Is there a bond in the 5fσ state of BH⁵⁺?

An electron in ℝ³ has H = −½Δ − 5/r_A − 1/r_B in atomic units, with A and B fixed R apart. In ξ = (r_A+r_B)/R and η = (r_B−r_A)/R, the level that becomes 5f in the united atom, 5fσ, has axial angular momentum m = 0, one node in ξ and 3 nodes in η. With its energy E(R), does W = E + 5/R have a well, or dip under its limit at infinite R?

Bounds are rounded outwards (lower ones down, upper ones up), with distances after "good to" rounded up. The percentage and the limit on t come from the printed numbers, and are rounded down.

2sσ, 3pσ, 4dσ and 5fσ never cross, so at large R they end at −25/8 (n = 2 on A), −25/18 (n = 3 on A), −25/32 (n = 4 on A) and −1/2 (n = 5 on A), 5fσ with parabolic numbers n₁ = 1, n₂ = 3. There W ≈ −1/2 + 4/R − 3/R² (uncertified), which repels at long range through the charges 1 and 4 of the fragments.

With E = −2p²/R², 2r_Ar_B(H−E) is the sum of X = −∂(ξ²−1)∂ + p²(ξ²−1) − 6Rξ on ξ > 1 and Y = −∂(1−η²)∂ + p²(1−η²) − 4Rη on |η| < 1. X's second eigenvalue α and Y's fourth β grow with p and cancel at the level, so 5fσ lies above a trial energy exactly when α + β > 0 there. On Laguerre and Legendre series, X and Y are diagonal plus a sum of squares. Dropping the squares beyond a cut gives exact floors under α and β, and zeroing the coefficients beyond it gives ceilings. At R = 10.1, cuts at N Laguerre and L Legendre terms give:
N | L | W ≥ | W ≤ | above −1/2?
3 | 5 | −1.019 | −0.023 | undecided
3 | 7 | −0.446 | −0.072 | yes
3 | 9 | −0.175 | −0.118 | yes
3 | 11 | −0.144 | −0.130 | yes
4 | 13 | −0.133 | −0.132 | yes

By the virial theorem the product RE falls as R grows, with slope −⟨−½Δ⟩. So a floor under E at R keeps W ≥ −1/2 inwards as far as (RE + 5)/(−1/2). From R = 80:
E(80) ≥ −0.513, so RW ≥ 80×(−0.513) + 5 = −36.04, good to 72.1.
E(72.1) ≥ −0.515, so RW ≥ 72.1×(−0.515) + 5 = −32.1315, good to 64.3.
E(64.3) ≥ −0.517, so RW ≥ 64.3×(−0.517) + 5 = −28.2431, good to 56.5.
E(56.5) ≥ −0.519, so RW ≥ 56.5×(−0.519) + 5 = −24.3235, good to 48.7.
E(48.7) ≥ −0.522, so RW ≥ 48.7×(−0.522) + 5 = −20.4214, good to 40.9.
E(40.9) ≥ −0.527, so RW ≥ 40.9×(−0.527) + 5 = −16.5543, good to 33.2.
E(33.2) ≥ −0.533, so RW ≥ 33.2×(−0.533) + 5 = −12.6956, good to 25.4.
E(25.4) ≥ −0.544, so RW ≥ 25.4×(−0.544) + 5 = −8.8176, good to 17.7.
E(17.7) ≥ −0.566, so RW ≥ 17.7×(−0.566) + 5 = −5.0182, good to 10.1.
E(10.1) ≥ −0.628, so RW ≥ 10.1×(−0.628) + 5 = −1.3428, good to 2.7.
E(2.7) ≥ −0.819, so RW ≥ 2.7×(−0.819) + 5 = 2.7887, which isn't negative.
These 11 steps (0.2 s) prove W ≥ −1/2 for all R ≤ 80. They exclude neither a well above −1/2 nor one beyond 80. The 4/R alone would allow steps of 4/(1/2) ≈ 8; the first is 7.9, and the shortest but the last 7.4.

At R = 10.1, E ≤ −0.6277 lies at least 0.127 under −1/2, which is at least 25.6% of the repulsion 5/10.1. Multiplying both charges by t and dividing R by t multiplies E by t² and the repulsion by t³, so 5fσ would dip under its limit for t < 0.256.